Extinction rate of a population with infection, coalescence and pair reproduction

Each site of an infinite chain is empty (0) or holds a particle (1). Strings of adjacent sites change as follows:
1 → 0 at rate 1
10 → 11 and 01 → 11 at rate 0.25 each
11 → 10 and 11 → 01 at rate 0.75 each
110 → 111 and 011 → 111 at rate 0.5 each
Bound the gap α above the empty state: the supremum of the rates at which the mean particle number decays exponentially from every finite start.

Bounds are rounded outwards (lower ones down, upper ones up). Percentages come from the printed bounds.

Let [w] count the occurrences of a pattern w, with * for any site, and let a prime denote the expected rate of change. Empty sites can be eliminated, as in [10] = [1] − [11]. Then
[1]′ = −0.5[1] − [11] − [111]
[11]′ = 0.5[1] − 3[11] + 0.5[1*1] − 3[111] + 0.5[1*11] + 0.5[11*1] − [1111]
[1*1]′ = 1.5[11] − 2[1*1] − 3[111] + 0.5[1**1] − [1*11] − [11*1] + 0.5[1**11] − 0.5[1*111] + 0.5[11**1] − 0.5[111*1]
[111]′ = 1.5[11] + 0.5[1*1] − 8[111] + 0.75[1*11] + 0.75[11*1] − 3[1111] + [11*11] − [11111]

Lower bounds. These equations need not close. It is enough to find a combination F, at least a multiple of the particle number, with F′ ≤ −γF in every finite configuration; then α ≥ γ.
- F = [1] has F′ = −0.5[1] − [11] − [111]. On the configurations 1, 11, 101, 111, 1001, 1011, 1101, 1111, −F′/F is 0.50, 1.00, 0.50, 1.50, 0.50, 0.83, 0.83, 1.75. In general −F′ − 0.5F = [11] + [111] ≥ 0, so α ≥ 0.5.
- F = 5[1] − 2[11] = 3[1] + 2[01] has F′ = −3.5[1] + [11] − [1*1] + [111] − [1*11] − [11*1] + 2[1111]. On the configurations 1, 11, 101, 111, 1001, 1011, 1101, 1111, −F′/F is 0.70, 0.75, 0.80, 0.77, 0.70, 0.88, 0.88, 0.79. In general −F′ − 0.7F = 0.4[11] + [101] + [1011] + [1101] ≥ 0, so α ≥ 0.7.
- F = 50[1] − 23[11] − 7[1*1] + 6[111] = 26[1] + 17[01] + 7[001] + [011] has F′ = −36.5[1] + 17.5[11] + 5.5[1*1] − 8[111] − 3.5[1**1] + 5[1111] − 3.5[1**11] + 3.5[1*111] − 3.5[11**1] + 6[11*11] + 3.5[111*1] − 6[11111]. On the configurations 1, 11, 101, 111, 1001, 1011, 1101, 1111, −F′/F is 0.73, 0.72, 0.73, 0.75, 0.77, 0.75, 0.75, 0.75. In general −F′ − 0.72F = 0.03[1] + 0.01[101] + 1.25[111] + 1.5[0111] + 3.97[1001] + 3.5[1011] + 3.03[1101] + 0.47[01000] + 3.5[10011] + 3.03[11001] + [11011] ≥ 0, so α ≥ 0.72.

Upper bounds. Ending the process once its particles span more than 3 sites only speeds the decay. The shapes 1, 11, 101, 111 then have the generator G = [[−1.5,0.5,0,0], [3.5,−5,0,1.5], [2,0,−3,0.5], [0,3.5,2.5,−7.5]]. The vector f = (13, 16, 15, 14) has −Gf = (11.5, 13.5, 12, 11.5) ≤ 0.885f, so α ≤ 0.885. Widths 2, 4, 6, 9, 12 with f optimized give 1.06, 0.794, 0.744, 0.73309, 0.732331 (the last in 4 s).

An F with F′ ≥ −γF likewise gives α ≤ γ. Linear programs over the patterns up to each length, verified in integers, give:
length | α ≥ | α ≤ | seconds
1 | 0.500 | 2.50 | 0.2
2 | 0.708 | 1.11 | 0.2
3 | 0.7279 | 0.805 | 0.2
4 | 0.73139 | 0.763 | 0.3
5 | 0.73217 | 0.744 | 0.4
6 | 0.732250 | 0.7369 | 0.8
8 | 0.732260 | 0.73302 | 17

So 0.732260 ≤ α ≤ 0.732331, a width of 0.0097% of the upper bound. Counts of single sites reach 68% of the upper bound.